Magnetization steps of spins 1 on a 13-site fragment of the simple cubic lattice

All 13 sites have spin s = 1. H = Σ J Sᵢ·Sⱼ over 18 bonds:
J = 1 on 1–2, 1–4, 2–3, 2–5, 3–8, 4–5, 4–7, 5–8, 6–7, 6–9, 6–11, 7–8, 7–10, 9–10, 9–12, 10–13, 11–12, 12–13
Bound the lowest energy E(S) of each total spin. With M the total Sᶻ, which M are provably the ground state's in H − hM?

Bounds on E(S) are rounded outwards (lower ones down, upper ones up), and the largest ε is rounded up. Gaps, steps and percentages come from the printed numbers.

The polarized state has E(13) = 18×1 = 18. A magnon Σ uᵢS⁻ᵢ lowers this by ε if εuᵢ = Σⱼ J sⱼ(uᵢ − uⱼ). Here Σⱼ J sⱼ is 2 on {1,3,11,13}, 3 on {2,4,5,6,8,9,10,12} and 4 on {7}, which leads to ε(ε² − 5ε + 5)²(ε⁴ − 11ε³ + 39ε² − 48ε + 10)(ε⁴ − 15ε³ + 79ε² − 172ε + 130) = 0. The largest ε is the top root of ε⁴ − 15ε³ + 79ε² − 172ε + 130, just under 6.0897. With each spin split into 2s spins 1/2, magnons are bosons whose hard cores and SᶻSᶻ repulsion (J > 0) only raise the energy, so E(13 − k) ≥ 18 − 6.0897k, and ε is the saturation field.

For S = 4, split H − 2M into solvable pieces, whose minima add up to a lower bound. S(A) sums the spins on the sites A, and a ⊗ b → c gives the sizes of two spins and of their sum. M′ is a piece's own M:
  0.5 S₁·S₄ − 0.5M′ is least at 1 ⊗ 1 → 0: 0.5×(−2) − 0.5×0 = −1; likewise S₃·S₈, S₆·S₁₁ and S₁₀·S₁₃
  0.5 S₂·S(1,3) − M′ is least at 1 ⊗ 2 → 1: 0.5×(−3) − 1×1 = −2.5; likewise S₁₂·S(11,13)
  0.5 S₇·S(4,6,8,10) is least at 1 ⊗ 4 → 3: 0.5×(−5) = −2.5
  0.5 S(1,5)·S(2,4) − 0.5M′ is least at 2 ⊗ 2 → 0: 0.5×(−6) − 0.5×0 = −3; likewise S(2,8)·S(3,5), S(6,12)·S(9,11) and S(9,13)·S(10,12)
  0.5 S(4,8)·S(5,7) − M′ is least at 2 ⊗ 2 → 1: 0.5×(−5) − 1×1 = −3.5; likewise S(6,10)·S(7,9)
Bonds in several pieces get their full J: 2×0.5 = 1 on 1–2, 1–4, 2–5, 4–5, 4–7 (and bonds equivalent by symmetry). The pieces' fields total 1 + 2×0.5 = 2 on 1…6, 8…13; 2×1 = 2 on 7. The sum is −4×1 − 2×2.5 − 2.5 − 4×3 − 2×3.5 = −30.5, so at M = S, E(S) ≥ −30.5 + 2S.

A moment bound minimizes ⟨H⟩ requiring only ⟨O†O⟩ ≥ 0 for spin polynomials O of a given degree (at degree 3, scalars and vectors on connected sites), and that S² acts as S(S+1) in the moments used. From degree 2 it also uses two facts about a sector's lowest state: ⟨[H, Sᵢ·Sⱼ×Sₖ]⟩ = 0, and ⟨[O, [H, O]]⟩ ≥ 0 for O = Σ c Sᵢ·Sⱼ. At S = 4 the sizes are 23 (<0.1 s), 632 (0.8 s) and 1860 (4 s) moments. Certified bounds on E(S), with the pieces retuned for each S:
S | multiplets | magnons ≥ | pieces ≥ | degree 1 ≥ | degree 2 ≥ | degree 3 ≥ | trial ≤
12 | 12 | 11.910 | 11.500 | −4.207 | 11.748 | 11.910 | 11.911
11 | 78 | 5.820 | 5.333 | −9.287 | 6.148 | 6.428 | 6.465
10 | 351 | −0.270 | 0.000 | −13.906 | 1.094 | 1.402 | 1.476
9 | 1209 | −6.359 | −5.000 | −18.073 | −3.455 | −3.140 | −3.036
8 | 3354 | −12.449 | −9.625 | −21.796 | −7.519 | −7.209 | −7.083
7 | 7722 | −18.539 | −13.667 | −25.082 | −11.110 | −10.813 | −10.679
6 | 15,015 | −24.628 | −16.875 | −27.939 | −14.238 | −13.961 | −13.816
5 | 24,882 | −30.718 | −19.875 | −30.374 | −16.910 | −16.661 | −16.518
4 | 35,178 | −36.808 | −22.500 | −32.392 | −19.137 | −18.920 | −18.779
3 | 42,042 | −42.897 | −24.000 | −34.000 | −20.921 | −20.743 | −20.615
2 | 41,262 | −48.987 | −24.000 | −35.201 | −22.262 | −22.124 | −22.019
1 | 30,537 | −55.077 | −24.000 | −36.001 | −23.108 | −23.022 | −23.000
0 | 11,298 | −61.167 | −24.000 | −34.266 | −22.480 | −22.318 | −22.275

Relative to the spectrum's width, about 18 + 23 = 41, the worst gaps to the trial energies are 95% for magnons (at S = 0), 9.1% for pieces (at S = 4), 39% for degree 1 (at S = 12), 1.1% for degree 2 (at S = 8) and 0.35% for degree 3 (at S = 6).

M = S is lowest wherever its trial energy − hS is below the lower bound − hS′ of every other spin S′. That proves these steps below saturation:
  M = 1 between h = 0 and −22.124 + 23 = 0.876
  M = 2 between h = −22.019 + 23.022 = 1.003 and −20.743 + 22.019 = 1.276
  M = 3 between h = −20.615 + 22.124 = 1.509 and −18.92 + 20.615 = 1.695
  M = 4 between h = −18.779 + 20.743 = 1.964 and −16.661 + 18.779 = 2.118
  M = 5 between h = −16.518 + 18.92 = 2.402 and −13.961 + 16.518 = 2.557
  M = 6 between h = −13.816 + 16.661 = 2.845 and −10.813 + 13.816 = 3.003
  M = 7 between h = −10.679 + 13.961 = 3.282 and −7.209 + 10.679 = 3.47
  M = 8 between h = −7.083 + 10.813 = 3.73 and −3.14 + 7.083 = 3.943
  M = 9 between h = −3.036 + 7.209 = 4.173 and 1.402 + 3.036 = 4.438
  M = 10 between h = 1.476 + 3.14 = 4.616 and 6.428 − 1.476 = 4.952
  M = 11 between h = 6.465 − 1.402 = 5.063 and 11.91 − 6.465 = 5.445
  M = 12 between h = 11.911 − 6.428 = 5.483 and 18 − 11.911 = 6.089
The widest of these, at 1/13 of the full M, spans 14% of the saturation field. With the upper and lower bounds swapped, the same test shows that S = 0 is never lowest at any h ≥ 0. The graph is bipartite, so Lieb–Mattis gives S = 1 at h = 0 without any numerics.